Sharing the kinetic energy among the terms of the potential 0.5r + r²

In the continuum in three dimensions, H = −∇² + V(r) (ħ = 1, mass ½), with V(r) = 0.5r + r². Bound the lowest level E for ℓ = 0, ℓ = 1 and ℓ = 3 by splitting H into two one-term problems. Errors, in brackets, are relative to the kinetic energy.

Bounds are rounded outwards (lower ones down, upper ones up), and the scaled levels ε are rounded down. Errors come from the printed numbers.

Give each term a share x of T = −∇². The lowest level of a sum is at least the sum of the lowest levels, which by scaling are 0.5^(2/3) x^(1/3) ε for 0.5r and √x ε for r². Each ε is the level for coefficients of unit size. It depends on λ, where the centrifugal term is (λ² − ¼)/r². For r², ε = 2 + 2λ. Validated node counts bound ε from below in the other cases. The best shares make ⟨T⟩ equal in the pieces' own ground states. Next, λ²/r² can have its own shares y, so that a piece's kinetic part is proportional to x(−d²/dr² − 1/(4r²)) + yλ²/r², and its own λ is λ√(y/x). The best y make the pieces agree on ⟨1/r²⟩ too. Moments are uncertified, as is a piece's slack, which is its energy in the true state minus its lowest level. Errors are measured from the middle of the true level's interval.

For ℓ = 0, λ = 0.5, and the true level has 3.551182 < E < 3.551183, ⟨T⟩ ≈ 1.64 and ⟨1/r²⟩ ≈ 2.22. With ε = 2.3381 and 3, equal shares give 1.169 + 2.121, or E ≥ 3.29 (16%), and ⟨T⟩ ≈ 0.779 and 2.12. Shares 0.164 and 0.836 give 0.80623 + 2.74299, or E ≥ 3.5492 (0.12%), with ⟨T⟩ ≈ 1.64 and 1.64, and ⟨1/r²⟩ ≈ 2.37 and 2.19. With both kinds of share:
term | x | y | own λ | ε | level | ⟨1/r²⟩ | share of slack
0.5r | 0.15 | 0.187 | 0.55827 | 2.40321 | 0.80439 | 2.22 | 85%
r² | 0.85 | 0.813 | 0.48900 | 2.97799 | 2.74557 | 2.22 | 15%
This sums to E ≥ 3.5499 (0.078%), so y removes 35% of the error. The radial function exp(−½(r/b)²) has ⟨H⟩ ≈ 1.5/b² + 0.5641896b + 1.5b². At b = 0.956 that is 1.641253 + 0.539365 + 1.370904, so E ≤ 3.55153 (0.021%).

For ℓ = 1, λ = 1.5, and the true level has 5.738364 < E < 5.738365, ⟨T⟩ ≈ 2.69 and ⟨1/r²⟩ ≈ 0.722. With ε = 3.36125 and 5, equal shares give 1.681 + 3.536, or E ≥ 5.21 (20%), and ⟨T⟩ ≈ 1.12 and 3.54. Shares 0.135 and 0.865 give 1.08624 + 4.65027, or E ≥ 5.7365 (0.069%), with ⟨T⟩ ≈ 2.68 and 2.69, and ⟨1/r²⟩ ≈ 0.752 and 0.717. With both kinds of share:
term | x | y | own λ | ε | level | ⟨1/r²⟩
0.5r | 0.12 | 0.146 | 1.6545 | 3.50538 | 1.089203 | 0.722
r² | 0.88 | 0.854 | 1.4777 | 4.95534 | 4.648521 | 0.721
This sums to E ≥ 5.73772 (0.024%), so y removes 65% of the error. The radial function r exp(−½(r/b)²) has ⟨H⟩ ≈ 2.5/b² + 0.752253b + 2.5b². At b = 0.964 that is 2.690209 + 0.725172 + 2.323240, so E ≤ 5.73863 (0.0099%).

For ℓ = 3, λ = 3.5, and the true level has 10.017124 < E < 10.017125, ⟨T⟩ ≈ 4.76 and ⟨1/r²⟩ ≈ 0.303. With ε = 5.05092 and 9, equal shares give 2.525 + 6.364, or E ≥ 8.88 (24%), and ⟨T⟩ ≈ 1.68 and 6.36. Shares 0.105 and 0.895 give 1.50111 + 8.51440, or E ≥ 10.0155 (0.034%), with ⟨T⟩ ≈ 4.77 and 4.76, and ⟨1/r²⟩ ≈ 0.311 and 0.302. With both kinds of share:
term | x | y | own λ | ε | level | ⟨1/r²⟩
0.5r | 0.086 | 0.111 | 3.9763 | 5.4114 | 1.5047203 | 0.303
r² | 0.914 | 0.889 | 3.4518 | 8.9036 | 8.5121396 | 0.303
This sums to E ≥ 10.01685 (0.0058%), so y removes 83% of the error. The radial function r³ exp(−½(r/b)²) has ⟨H⟩ ≈ 4.5/b² + 1.031661b + 4.5b². At b = 0.973 that is 4.753208 + 1.003806 + 4.260281, so E ≤ 10.01730 (0.0037%).